Classical spins with off-diagonal, Dzyaloshinskii–Moriya and pseudo-dipolar terms on the kagome lattice, with J₁, Γ₁, D₁ and P₂

The infinite kagome lattice consists of the integer points (x, y) with x and y not both even, with metric R² = x² + xy + y². Each site has a classical unit vector S in three dimensions, and each pair of class 1 has the energy J₁ S·S′ − Γ₁ n_αn_β(S_αS′_β + S_βS′_α) + D₁ n·(S×S′) and each pair of class 2 has the energy P₂(n·S)(n·S′). For the separation (x, y) from S to S′, n is the shortest integer vector along (x + y, −x, −y), and α, β are the axes on which n is not zero.

class | R² | example | pairs per site
1 | 1 | (1,0) to (0,1) | 2
2 | 3 | (−1,0) to (0,1) | 2

Bound the ground-state energy per site, E₀, for (J₁, Γ₁, D₁, P₂) = (2, −4, 3, 1), (2, 2, 3, −1), (−1, 5, −6, 2) and (−3, 5, 5, 1).

Decimal bounds, including those on singular values, are rounded outwards (lower ones down, upper ones up). Gaps come from the printed bounds.

The Luttinger–Tisza method relaxes |S| = 1 on every site to ⟨|S|²⟩ = 1 on average. The energy is then a quadratic form in Fourier modes, so E₀ ≥ min λ(k), where λ is the lowest eigenvalue of Λ = ½ Σ M e^(ik·r), summed over the separations r from one sublattice to another, with M the matrix of a bond S·MS′. Here k·r = ux + vy, and the sublattices are those of (0,1), (1,0) and (1,1). The nonzero upper entries are
Λ(1x,2x) = J₁ cos(u−v) + 4P₂ cos(u+v)
Λ(1x,2y) = Λ(1x,2z) = D₁ i sin(u−v) − 2P₂ cos(u+v)
Λ(1x,3x) = Λ(1y,3y) = J₁ cos u + P₂ cos(u−2v)
Λ(1x,3y) = Λ(1y,3x) = Γ₁ cos u + P₂ cos(u−2v)
Λ(1x,3z) = Λ(1y,3z) = D₁ i sin u − 2P₂ cos(u−2v)
Λ(1y,2x) = Λ(1z,2x) = −D₁ i sin(u−v) − 2P₂ cos(u+v)
Λ(1y,2y) = Λ(1z,2z) = J₁ cos(u−v) + P₂ cos(u+v)
Λ(1y,2z) = Λ(1z,2y) = Γ₁ cos(u−v) + P₂ cos(u+v)
Λ(1z,3x) = Λ(1z,3y) = −D₁ i sin u − 2P₂ cos(u−2v)
Λ(1z,3z) = J₁ cos u + 4P₂ cos(u−2v)
Λ(2x,3x) = Λ(2z,3z) = J₁ cos v + P₂ cos(2u−v)
Λ(2x,3y) = Λ(2z,3y) = −D₁ i sin v − 2P₂ cos(2u−v)
Λ(2x,3z) = Λ(2z,3x) = Γ₁ cos v + P₂ cos(2u−v)
Λ(2y,3x) = Λ(2y,3z) = D₁ i sin v − 2P₂ cos(2u−v)
Λ(2y,3y) = J₁ cos v + 4P₂ cos(2u−v)

Symmetric points of the zone, with some exact eigenvalues, are:
k₁ = (0°, 0°): −J₁ − Γ₁ − 9P₂, and eight more
k₂ = (90°, 0°): Γ₁ − J₁, and eight more
k₃ = (−60°, 60°): (J₁ + Γ₁ − 18P₂)/2, and eight more

For (2, −4, 3, 1), the largest singular value of M is at most 6.243 in class 1 and 6 in class 2, so term by term E₀ ≥ −2·6.243 − 2·6 ≥ −24.49.
In floating point, λ = −7.2341, −6.8833, −10 at the symmetric points. The least found is −10, at k₃. A grid of N steps along each reciprocal period misses at most B(2π/N)²/8, where B sums bounds on Λ's second derivatives in those phases. With B = 45/2, the grids N = 8, 64, 8192 (refined only where needed, in interval arithmetic) have the least λ = −9.7225, −9.9964, −10.0000, and so prove E₀ ≥ −11.5, −10.024, −10.0001, in 0.3 s.
Coplanar spins with periods (2,2), (−2,4), pointing along [−1,1,0] at (1,0), (1,2); [1,0,−1] at (0,1), (2,1); [0,1,−1] at (1,1); [1,−1,0] at (3,0); [−1,0,1] at (0,3); [0,−1,1] at (3,1), (1,3), have energies per site, coupling by coupling, of (2/3, −4/3, 0, −9) and E = −29/3. So −10.0001 ≤ E₀ ≤ −29/3. Relative to the size of the upper bound, the gaps were 153% (terms) and 3.4% (Luttinger–Tisza).

For (2, 2, 3, −1), the largest singular value of M is at most 6.197 in class 1 and 6 in class 2, so term by term E₀ ≥ −2·6.197 − 2·6 ≥ −24.40.
Here λ = −4.7088, −10.0432, −9.9958 at the symmetric points. The least found is −10.2362, at k = (109.8°, 39.7°). With B = 43/2, the grids N = 8, 64, 8192 have the least λ = −10.2226, −10.2361, −10.23617, and so prove E₀ ≥ −11.9, −10.263, −10.2362, in 0.5 s. The eigenvector there would need |S|² = (0.48, 1.26, 1.26) on the sublattices.
Noncoplanar spins, optimized in the 6-site cell with periods (2,0), (−2,4) (directions not listed), have energies (−1.04190, −0.71311, −4.27796, −3.48572) and E ≤ −9.5186. So −10.2362 ≤ E₀ ≤ −9.5186. The gaps were 156% (terms) and 7.5% (Luttinger–Tisza).

For (−1, 5, −6, 2), the largest singular value of M is at most 11.117 in class 1 and 12 in class 2, so term by term E₀ ≥ −2·11.117 − 2·12 ≥ −46.24.
Here λ = −22, −14.3571, −16 at the symmetric points. The least found is −22, at k₁. With B = 42, the grids N = 8, 64, 8192 each have the least λ = −22, and so prove E₀ ≥ −25.3, −22.051, −22.0001, in 0.1 s.
Coplanar spins with periods (2,0), (0,2), pointing along [1,−1,0] at (1,0); [−1,0,1] at (0,1); [0,1,−1] at (1,1), have energies (1, −5, 0, −18) and E = −22. So −22.0001 ≤ E₀ ≤ −22. The gaps were 110% (terms) and 0.00045% (Luttinger–Tisza, all from the grid and rounding).

For (−3, 5, 5, 1), the largest singular value of M is at most 9.589 in class 1 and 6 in class 2, so term by term E₀ ≥ −2·9.589 − 2·6 ≥ −31.18.
Here λ = −11, −13.9050, −11.9311 at the symmetric points. The least found is −13.9050, at k₂. With B = 49/2, the grids N = 8, 64, 8192 each have the least λ = −13.90499, and so prove E₀ ≥ −15.8, −13.935, −13.9050, in 0.4 s.
Noncoplanar spins, optimized in the 6-site cell with periods (2,0), (−2,4) (directions not listed), have energies (−1.8830, −3.2869, −8.8372, 0.1127) and E ≤ −13.8944. So −13.9050 ≤ E₀ ≤ −13.8944. The gaps were 124% (terms) and 0.076% (Luttinger–Tisza).